Ising wheel of six spins with a staggered mode

With Pauli matrices X, Y, Z, and no cut-off on the quanta, whose energy is the unit,
H = h + a†a + gV(a + a†), g = 0.4,
h = X₁ + X₂ + X₃ + X₄ + X₅ + X₆ + 0.5(Z₁Z₂ + Z₁Z₃ + Z₁Z₄ + Z₁Z₅ + Z₁Z₆ + Z₂Z₃ + Z₂Z₆ + Z₃Z₄ + Z₄Z₅ + Z₅Z₆),
V = Z₁ − Z₂ − Z₃ − Z₄ − Z₅ − Z₆.
Enclose the lowest energy E.

Bounds are rounded outwards (lower ones down, upper ones up). Gaps come from the printed numbers.

h has the lowest level −6.471. With |A|² = A†A, dropping |a + gV|² leaves h − 0.16V² ≥ −8.169, where
V² = 6 − 2(Z₁Z₂ + Z₁Z₃ + Z₁Z₄ + Z₁Z₅ + Z₁Z₆ − Z₂Z₃ − Z₂Z₄ − Z₂Z₅ − Z₂Z₆ − Z₃Z₄ − Z₃Z₅ − Z₃Z₆ − Z₄Z₅ − Z₄Z₆ − Z₅Z₆).
The bound ignores the commutators
C = [h, V] = −2i(Y₁ − Y₂ − Y₃ − Y₄ − Y₅ − Y₆),
D = [V, C] = −4(X₁ + X₂ + X₃ + X₄ + X₅ + X₆),
C†C = 24 − 8(Y₁Y₂ + Y₁Y₃ + Y₁Y₄ + Y₁Y₅ + Y₁Y₆ − Y₂Y₃ − Y₂Y₄ − Y₂Y₅ − Y₂Y₆ − Y₃Y₄ − Y₃Y₅ − Y₃Y₆ − Y₄Y₅ − Y₄Y₆ − Y₅Y₆).

Eigenstates have ⟨[H, Va]⟩ = ⟨(C − V)a − gV²⟩ = 0. Adding cg times this and its adjoint turns the square into |a + g(1 − c)V − gcC|², and leaves h − g²[(1 + c²)V² − c(1 − c)D + c²C†C]. Its lowest level, a lower bound on E for any c, is at least −8.042 at c = 0.05, −7.957 at 0.1, −7.918 at 0.15, −7.928 at 0.2 and −7.995 at 0.25 (near the best of eleven values tried, 30 ms in all). For c = 0.15 the operator is
h − 0.1636V² + 0.0204D − 0.0036C†C = −1.068 + 0.9184(X₁ + X₂ + X₃ + X₄ + X₅ + X₆) + 0.0288(Y₁Y₂ + Y₁Y₃ + Y₁Y₄ + Y₁Y₅ + Y₁Y₆ − Y₂Y₃ − Y₂Y₄ − Y₂Y₅ − Y₂Y₆ − Y₃Y₄ − Y₃Y₅ − Y₃Y₆ − Y₄Y₅ − Y₄Y₆ − Y₅Y₆) + 0.8272(Z₁Z₂ + Z₁Z₃ + Z₁Z₄ + Z₁Z₅ + Z₁Z₆) + 0.1728(Z₂Z₃ + Z₂Z₆ + Z₃Z₄ + Z₄Z₅ + Z₅Z₆) − 0.3272(Z₂Z₄ + Z₂Z₅ + Z₃Z₅ + Z₃Z₆ + Z₄Z₆).

The adiabatic bound works with the coordinate q = (a + a†)/2 instead. The zero-point energy of an oscillator of frequency κ gives a†a ≥ (1 − κ²)q² − (1 − κ)/2, and what is left can be minimized at each q. The lowest level of h + 0.8qV is concave in q, so it lies above its chords, and its slope is at most 4.8 in size. At q = 0, ±0.4, …, ±2.8 it is at least −6.472, −6.803, −7.62, −8.738, −10.073, −11.565, −13.17, −14.854. With κ = 0.05 the worst piece is −4.105 − 3.73q + 0.9975q² − 0.475, at q ≈ 1.870, so E ≥ −8.067. A finer and wider grid gives −8.054 at κ = 0.05, and a coherent state at q = 1.9 gives E ≤ −7.569.

Ritz gives −6.818 with 1 quantum, −7.021 with 2, −7.331 with 4, −7.618 with 8 and −7.663709 with 16. From below, E ≥ x if every 64×64 pivot Fₙ = h + n − x − (n + 1)g²VFₙ₊₁⁻¹V is positive, where a completed square shows Fₙ ≥ n/2 for large n. With that and Ritz at 35 quanta, E is in [−7.6637347, −7.6637346] (0.2 s). Relative to the shift from h's level (≈ 1.19) the gaps are 42% (square), 21% (commutator) and 33% (adiabatic).

uncertified means | h | V² | D | C†C
lowest level at c = 0 | −5.16 | 18.79 | 18.43 | 10.02
at c = 0.15 | −4.74 | 21.30 | 16.90 | 11.61
Ritz state, with ⟨a†a⟩ ≈ 3.3 | −4.12 | 23.37 | 14.60 | 25.09

As g varies, with the lower bounds on the left:
g | square | commutator (c) | adiabatic (κ) | E | coherent state
0.1 | −6.534 | −6.509 (0.2) | −6.508 (0.93) | [−6.494, −6.493] | −6.471
0.2 | −6.739 | −6.638 (0.25) | −6.631 (0.7) | [−6.573, −6.572] | −6.471
0.3 | −7.176 | −6.947 (0.25) | −6.941 (0.3) | [−6.774, −6.773] | −6.527
0.4 | −8.169 | −7.918 (0.15) | −8.054 (0.05) | [−7.664, −7.663] | −7.569
0.6 | −13.857 | −13.787 (0.05) | −14.187 (0) | [−13.703, −13.702] | −13.686
0.8 | −23.521 | −23.486 (0.03) | −23.938 (0) | [−23.442, −23.441] | −23.437